The head of the 1 ← 0 band of ²⁰³Tl¹³⁰Te

For the ²Σ⁺ state of ²⁰³Tl¹³⁰Te, with electron spin ignored, let ρ = r/(2.729 Å) > 0 be the scaled bond length and z = 1 − 1/ρ. At rotational quantum number J, in cm⁻¹,

H_J = 0.02858(−d²/dρ² + J(J + 1)/ρ²) + V, V = 185200z² − 332000z³ + 130000z⁴ − 477000z⁵ + 18000000z⁶.

The constant B = 0.02858 belongs to the reduced mass 79.21 u. V was fitted to B3LYP/def2-TZVPP energies from 2.53 to 3.02 Å (rms error 0.3 cm⁻¹ about its unrounded minimum) and made to keep a single well outside that range; the rounded numbers define H_J.

Its eigenvalues are E(v, J), v = 0, 1, …. The R branch has lines R(J) = E(1, J + 1) − E(0, J). Find a J at which they stop rising and turn back, and prove it. All claims are about this model, not about experiment.

Bounds, including derived ones, are rounded outwards (lower ones down, upper ones up). Widths come from the rounded bounds, not all of which are printed.

An uncertified grid solution has rotational constants B₀ = 0.02853291 and B₁ = 0.02843873. With m = J + 1 the lines are then near 144.75 + 0.05697164m − 9.418×10⁻⁵ m², highest at J ≈ 301.46. The centrifugal term −4Dm³, with D = 0.02858²/185200 = 4.41×10⁻⁹, moves this to 279.4, and the grid's own lines peak at J = 276. A proof needs opposite signs for

R(276) − R(275) = E(1, 277) − E(1, 276) − E(0, 276) + E(0, 275),
R(277) − R(276) = E(1, 278) − E(1, 277) − E(0, 277) + E(0, 276).

Upper bounds alone decide neither. Sharp lower bounds up to v = 1 need a rough one on v = 2. Sturm's theorem gives V ≥ 141000(z + 0.002)² − 3 on z < 1. This Kratzer potential has the exact levels 141000·1.002²·(1 − g/n²) − 3, with g = 141000/0.02858 = 4933519.94 and n = v + ½ + √(g + (J + ½)²). Hence E(2, 275) ≥ 2452.8 (n = 2240.673406), E(2, 276) ≥ 2468.1 (n = 2240.796717), E(2, 277) ≥ 2483.5 (n = 2240.920469) and E(2, 278) ≥ 2498.9 (n = 2241.044660).

At J = 277, the 2 functions ρ^(2474.7 + k) exp(−2440ρ), k = 0, 1, have Ritz values θ = 2243.450, 2380.941, rounded up. The residuals (H − θᵢ)φᵢ of the Ritz vectors have the Gram matrix

G ≈ [4.888, −0.9997; −0.9997, 19.04].

The distances to 2483.5 are d = 240.1, 102.6. Lehmann's lower bounds are the eigenvalues of the matrix form of Temple's formula,

θᵢδᵢⱼ − Gᵢⱼ/√(dᵢdⱼ) ≈ [2243.429, 0.006; 0.006, 2380.755],

namely E(0, 277) ≥ 2243.429 and E(1, 277) ≥ 2380.755.

The table's first two rows take their upper bounds from ρ^2474.7 to ρ^2475.7, times exp(−2440ρ), and each later row adds one power at either end. Widths of enclosures are relative to 2B = 0.05716, the spacing of lines near the band's origin. Bounds that are not printed are kept to 7 decimals. Lehmann's times leave out optimizing the Kratzer potential and the exponents.

lower bounds | width of E(0, 277) | width of E(1, 277) | R(276) − R(275) | R(277) − R(276) | time
Kratzer | 14900% | 37800% | [−31, 31] | [−31, 31] | 200 ms
Lehmann, 2 functions | 37% | 325% | [−0.21, 0.21] | [−0.21, 0.21] | 20 ms
Lehmann, 4 functions | 0.28% | 323% | [−0.19, 0.19] | [−0.19, 0.19] | 20 ms
Lehmann, 6 functions | 0.018% | 0.28% | [−0.00007, 0.00027] | [−0.00030, 0.00005] | 30 ms
Lehmann, 8 functions | 0.00017% | 0.00087% | [0.0000984, 0.0000995] | [−0.0001274, −0.0001260] | 30 ms
Lehmann, 10 functions | 0.00017% | 0.00035% | [0.0000987, 0.0000993] | [−0.0001270, −0.0001264] | 40 ms

Both signs are first decided with 8 functions. The last row gives

J | E(0, J) | E(1, J + 1) | R(J)
275 | [2212.6380944, 2212.6380945] | [2365.5211031, 2365.5211033] | [152.8830086, 152.8830089]
276 | [2228.0115499, 2228.0115500] | [2380.8946576, 2380.8946578] | [152.8831076, 152.8831079]
277 | [2243.4379199, 2243.4379200] | [2396.3209009, 2396.3209011] | [152.8829809, 152.8829812]

So the R branch of ²⁰³Tl¹³⁰Te turns back at J = 276, about 8.13 cm⁻¹ above the band's origin. The rigid estimate 301.46 is 25 lines too late, and the corrected one, 279.4, is 3 lines too late.

Gaps and ratios use the printed bounds unless stated. Intermediate decimals and uncertified values are each rounded from full precision, but the formula for the lines and both estimates of J use the printed constants.